Bounds on Li₃⁷⁺ (isosceles triangle with apex angle 150°, R = 0.8 bohr) carried over from other molecules

Two electrons move in the continuum around fixed nuclei: Li(1) and Li(3) are each a distance R from Li(2), at an angle of 150°, where R = 0.8. In atomic units Ĥ = h₁ + h₂ + 1/r₁₂, with h = −∇²/2 − 3/r_Li(1) − 3/r_Li(2) − 3/r_Li(3). Energies omit the nuclear repulsion, 2·9/0.8 + 9/1.5455 ≈ 28.323. The point group is C2v, with Li(1) at (0, 0.77, −0.07), Li(2) at (0, 0, 0.14) and Li(3) at (0, −0.77, −0.07). How well do certified results for other charges and sizes bound the energy E of its lowest singlet and triplet, with no new integral?

Bounds are rounded outwards (lower ones down, upper ones up), with L/κ and its weighted sum rounded down and the cost of missing charge up. Percentages come from the printed numbers.

Let another molecule have the certified lower bound L, and fit on some of these centres when enlarged κ times. Scaling gives κT − ΣZ/r + 1/r₁₂ ≥ L/κ with its charges Z, where T is the kinetic energy. Averaging over equivalent placings shares those charges out. From a library of solved molecules of comparable charge and size, a linear program picks some, with weights w that use no more repulsion than Ĥ has (Σw ≤ 1), and leave a share t = 1 − Σwκ ≥ 0 of T. If charges totalling z are missing once w is rounded down, they and tT are bounded like a hydrogenic atom, which costs z²/t for singlets and 5z²/(8t) for triplets. Then E is at least Σ wL/κ less that cost. Each row names a molecule, its charges and the centres that it is put on, and κ is the first two centres' distance here over that in the molecule (rounded up if irrational).

singlets of diatomics | L | κ | Z at Li(1) | Z at Li(2) | L/κ | w
Li₂⁴⁺ (3, 3) on Li(1), Li(2) | −13.512 | 0.8/1.25 = 0.64 | 1.5 | 3 | −21.113 | 0.551
Be₂⁶⁺ (4, 4) on Li(1), Li(2) | −26.344 | 0.8/0.8 = 1 | 2 | 4 | −26.344 | 0.097
N₂¹²⁺ (7, 7) on Li(1), Li(2) | −79.698 | 0.8/0.5 = 1.6 | 3.5 | 7 | −49.812 | 0.136
N₂¹²⁺ (7, 7) on Li(1), Li(3) | −62.137 | 1.545481/1 ≈ 1.54549 | 7 | 0 | −40.206 | 0.214
weighted sum |  | 0.99797486 | 2.9945 | 2.993 | −29.5672 | 0.998

With z = 2·0.0055 + 0.007 and t = 0.00202514, E ≥ −29.5672 − 0.1600 = −29.7272.

singlets of up to three centres | L | κ | Z at Li(1) | Z at Li(2) | L/κ | w
LiHe₂⁵⁺ (2, 3, 2) on Li(1), Li(2), Li(3) | −15.460 | 0.8/1 = 0.8 | 2 | 3 | −19.325 | 0.067
Li₂He⁶⁺ (3, 2, 3) on Li(1), Li(2), Li(3) | −16.386 | 0.8/1 = 0.8 | 3 | 2 | −20.483 | 0.796
ON¹³⁺ (8, 7) on Li(2), Li(1) | −99.721 | 0.8/0.4 = 2 | 3.5 | 8 | −49.861 | 0.135
weighted sum |  | 0.9604 | 2.9945 | 2.873 | −24.3305 | 0.998

With z = 2·0.0055 + 0.127 and t = 0.0396, E ≥ −24.3305 − 0.4810 = −24.8115. From above, the library's best singlet trial function for this shape, that of He₃⁴⁺ (2, 2, 2) on Li(1), Li(2), Li(3), with κ = 0.64, has T ≤ 3.825, 1/r₁₂ ≤ 0.931 and Σ1/r ≥ 1.997 at Li(1)/Li(3) and 3.216 at Li(2), so E ≤ 3.825/0.64² + (0.931 − 6·1.997 − 3·3.216)/0.64 ≤ −23.003.

triplets of diatomics | L | κ | Z at Li(1) | Z at Li(2) | L/κ | w
LiHe³⁺ (3, 2) on Li(2), Li(1) | −9.062 | 0.8/1.5 = 8/15 | 1 | 3 | −16.992 | 0.387
CB⁹⁺ (6, 5) on Li(2), Li(1) | −46.157 | 0.8/0.6 = 4/3 | 2.5 | 6 | −34.618 | 0.306
C₂¹⁰⁺ (6, 6) on Li(1), Li(3) | −44.837 | 1.545481/1.25 ≈ 1.23639 | 6 | 0 | −36.265 | 0.284
NC¹¹⁺ (7, 6) on Li(1), Li(3) | −54.574 | 1.545481/1 ≈ 1.54549 | 6.5 | 0 | −35.312 | 0.021
weighted sum |  | 0.99799005 | 2.9925 | 2.997 | −28.2099 | 0.998

With z = 2·0.0075 + 0.003 and t = 0.00200995, E ≥ −28.2099 − 0.1008 = −28.3107.

triplets of up to three centres | L | κ | Z at Li(1) | Z at Li(2) | L/κ | w
Li₂He⁶⁺ (3, 2, 3) on Li(1), Li(2), Li(3) | −16.030 | 0.8/1 = 0.8 | 3 | 2 | −20.038 | 1
weighted sum |  | 0.8 | 3 | 2 | −20.0380 | 1

With z = 1 and t = 0.2, E ≥ −20.0380 − 3.1250 = −23.1630. From above, the library's best triplet trial function for this shape, that of He₃⁴⁺ (2, 2, 2) on Li(1), Li(2), Li(3), with κ = 0.64, has T ≤ 4.571, 1/r₁₂ ≤ 0.602 and Σ1/r ≥ 2.296 at Li(1)/Li(3) and 2.523 at Li(2), so E ≤ 4.571/0.64² + (0.602 − 6·2.296 − 3·2.523)/0.64 ≤ −21.251.

Solving this system directly shows the losses. In brackets is each bound's distance from the direct upper bound, relative to the ionization energy (the ion's ground energy, from a separate trial function, less this level's upper bound: −12.357 + 23.042 = 10.685 for ¹A₁, −12.357 + 21.274 = 8.917 for ³B₂):

spin | direct enclosure | direct, without electron repulsion | carried lower bounds | carried upper bound
singlet | [−23.0423115, −23.0422897] | −24.744 (16%) | −29.7272 (63%), −24.8115 (17%) | −23.003 (0.37%)
triplet | [−21.2747517, −21.2747292] | −22.276 (11%) | −28.3107 (79%), −23.1630 (21%) | −21.251 (0.27%)